TM gap above band 6 of a square photonic crystal of round rods, with plane group p4gm

Light in the plane of an infinite crystal obeys −∇²E = (2πν)² εE, for the field perpendicular to the plane, where ν is 1 over the vacuum wavelength. The cell is spanned by perpendicular vectors of length 1. With centres in fractional coordinates, ε = 6 in discs of radius 0.12 centred at (0, 0) and (1/2, 1/2); ε = 6 in discs of radius 0.06 centred at (0.2, 0.7), (0.3, 0.2), (0.7, 0.8) and (0.8, 0.3); and ε = 1 elsewhere. Bound max ν₆(k) and min ν₇(k) over the Brillouin zone.

Bounds, including that on |k|, are rounded outwards (lower ones down, upper ones up). So are the percentages that bound gap/midgap, which come from the printed bounds on ν.

Wave vectors are listed in the reciprocal basis, so exp(2πi G·r) is periodic for integers G = (h, j), and |G|² = h² + j². The discs fill f = 2×π×0.12² ≈ 0.09048 and 4×π×0.06² ≈ 0.04524 of the cell. So ε has mean 1.679 and Fourier coefficients 5 × Σ f F S, where F = 2J₁(x)/x at x = 2π|G| × radius, and S is the mean of exp(−2πi G·r) over the centres. These are the first few, with each entry calculated from unrounded values:

G | G² | x | F | S | coefficient
(1, 0) | 1 | 0.75, 0.38 | 0.931, 0.982 | 0, 0 | 0
(1, 1) | 2 | 1.07, 0.53 | 0.864, 0.965 | 1, −0.095 | 0.370
(2, 0) | 4 | 1.51, 0.75 | 0.741, 0.931 | 1, −0.809 | 0.165
(2, 1) | 5 | 1.69, 0.84 | 0.684, 0.914 | 0, 0.559 | 0.116
(2, 2) | 8 | 2.13, 1.07 | 0.530, 0.864 | 1, 0.655 | 0.368
(3, 0) | 9 | 2.26, 1.13 | 0.483, 0.848 | 0, 0 | 0
(3, 1) | 10 | 2.38, 1.19 | 0.439, 0.833 | 1, 0.25 | 0.246

Write [g] for a function's matrix in the kept plane waves. Ritz's method, with [ε], gives upper bounds. By Cauchy–Schwarz, multiplication by a positive g is at least the operator that is [1/g]⁻¹ on those waves and 0 on the rest. Apply that to g = c − ε, with a constant c > 6. The omitted waves then decouple and see ε = c. So replacing [ε] by c − [1/g]⁻¹ gives lower bounds, so long as each omitted wave has |k + G|² ≥ cν².

Symmetry and time reversal leave 1/8 of the zone, a triangle with corners Γ = (0, 0), X = (1/2, 0) and M = (1/2, 1/2). There |k| ≤ 0.708, so c = (least omitted |G| − 0.708)²/1.28², rounded down, serves up to ν = 1.28. Where a coarse search puts the edges:

waves | next G² | c | ν₆ at M | ν₇ at (1/8, 0) | time
13 | 5 | 1.42 | ≤ 1.134, no lower bound | ≤ 1.119, no lower bound | 4 ms
45 | 16 | 6.61 | [0.794, 0.977] | [0.932, 1.101] | 11 ms
137 | 45 | 21.9 | [0.945, 0.958] | [1.0810, 1.0892] | 45 ms
349 | 113 | 60 | [0.9533, 0.9558] | [1.0863, 1.0877] | 0.4 s

With 349 waves, the symmetry points and corners have:

k | vacuum ν² | ν₆ | ν₇
Γ | 0, 1 (×4), 2 (×4) | [0.891, 0.893] | [1.097, 1.100]
X | 1/4 (×2), 5/4 (×4), 9/4 (×2) | [0.858, 0.861] | [1.193, 1.196]
M | 1/2 (×4), 5/2 (×8) | [0.953, 0.956] | [1.180, 1.184]

The quadratic form is convex in k. So on a triangle, the top Ritz value in the centre's six lowest states is greatest at a corner, and bounds ν₆ from above. Five triangles give ν₆ ≤ 0.9716:

corners | its ν there
Γ, X, (1/4, 1/4) | 0.9654, 0.9243, 0.9621
(1/4, 1/4), X, (1/2, 1/4) | 0.9716, 0.8838, 0.9301
(1/4, 1/4), (1/2, 1/4), (3/8, 3/8) | 0.9502, 0.9382, 0.9570
(3/8, 3/8), (1/2, 1/4), (1/2, 3/8) | 0.9602, 0.9305, 0.9501
(3/8, 3/8), (1/2, 3/8), M | 0.9555, 0.9510, 0.9646

For ν₇, take the lower-bound form, replace it by its tangent in k at the centre, and add a large penalty, of rank six, on its own six lowest states there. The least eigenvalue is then at most ν₇², and concave in k, so it's least at a corner. Five triangles give ν₇ ≥ 1.0784:

corners | its ν there
Γ, (1/8, 0), (1/8, 1/8) | 1.0899, 1.0826, 1.0784
(1/8, 0), (1/4, 0), (1/8, 1/8) | 1.0816, 1.0861, 1.0825
(1/8, 1/8), (1/4, 0), (1/4, 1/4) | 1.0816, 1.0804, 1.1263
(1/4, 0), X, (1/4, 1/4) | 1.0859, 1.1708, 1.1151
(1/4, 1/4), X, M | 1.1258, 1.1409, 1.1385

Now bisect the worst cell repeatedly, each half keeping its parent's bound if that is better.

triangles | max ν₆ ≤ | min ν₇ ≥ | gap/midgap ≥ | time
1 + 1 | 1.0413 | 0.9312 | not proved | 78 ms
5 + 5 | 0.9716 | 1.0784 | 10.4% | 0.5 s
20 + 20 | 0.9561 | 1.0849 | 12.6% | 2.3 s
80 + 80 | 0.9558 | 1.0855 | 12.7% | 8.7 s

So 0.9558 < ν < 1.0855 has no TM mode. Conversely ν₆ ≥ 0.9533 at M and ν₇ ≤ 1.0870 at (5/32, 0), which encloses both edges and limits the ratio to 13.2%. Before rounding, the cutoff's uncertainty in those two levels makes up nearly all of the enclosures' combined width. Those two Ritz states hold 73% and 26% of their electric energy where ε = 6.

TE modes fill this gap: band 5 runs from below 0.929 at Γ to above 1.234 at M.

With 145 waves and other sizes:

radius | max ν₆ | min ν₇
0.105, 0.045 | [1.023, 1.050] | [1.123, 1.138]
0.115, 0.055 | [0.966, 0.987] | [1.091, 1.107]
0.125, 0.065 | [0.914, 0.930] | [1.059, 1.073]
0.135, 0.075 | [0.868, 0.882] | [1.022, 1.038]

Raising ε anywhere lowers every frequency, so 0.987 < ν < 1.059 stays free of TM modes even if each radius errs independently by up to 0.005.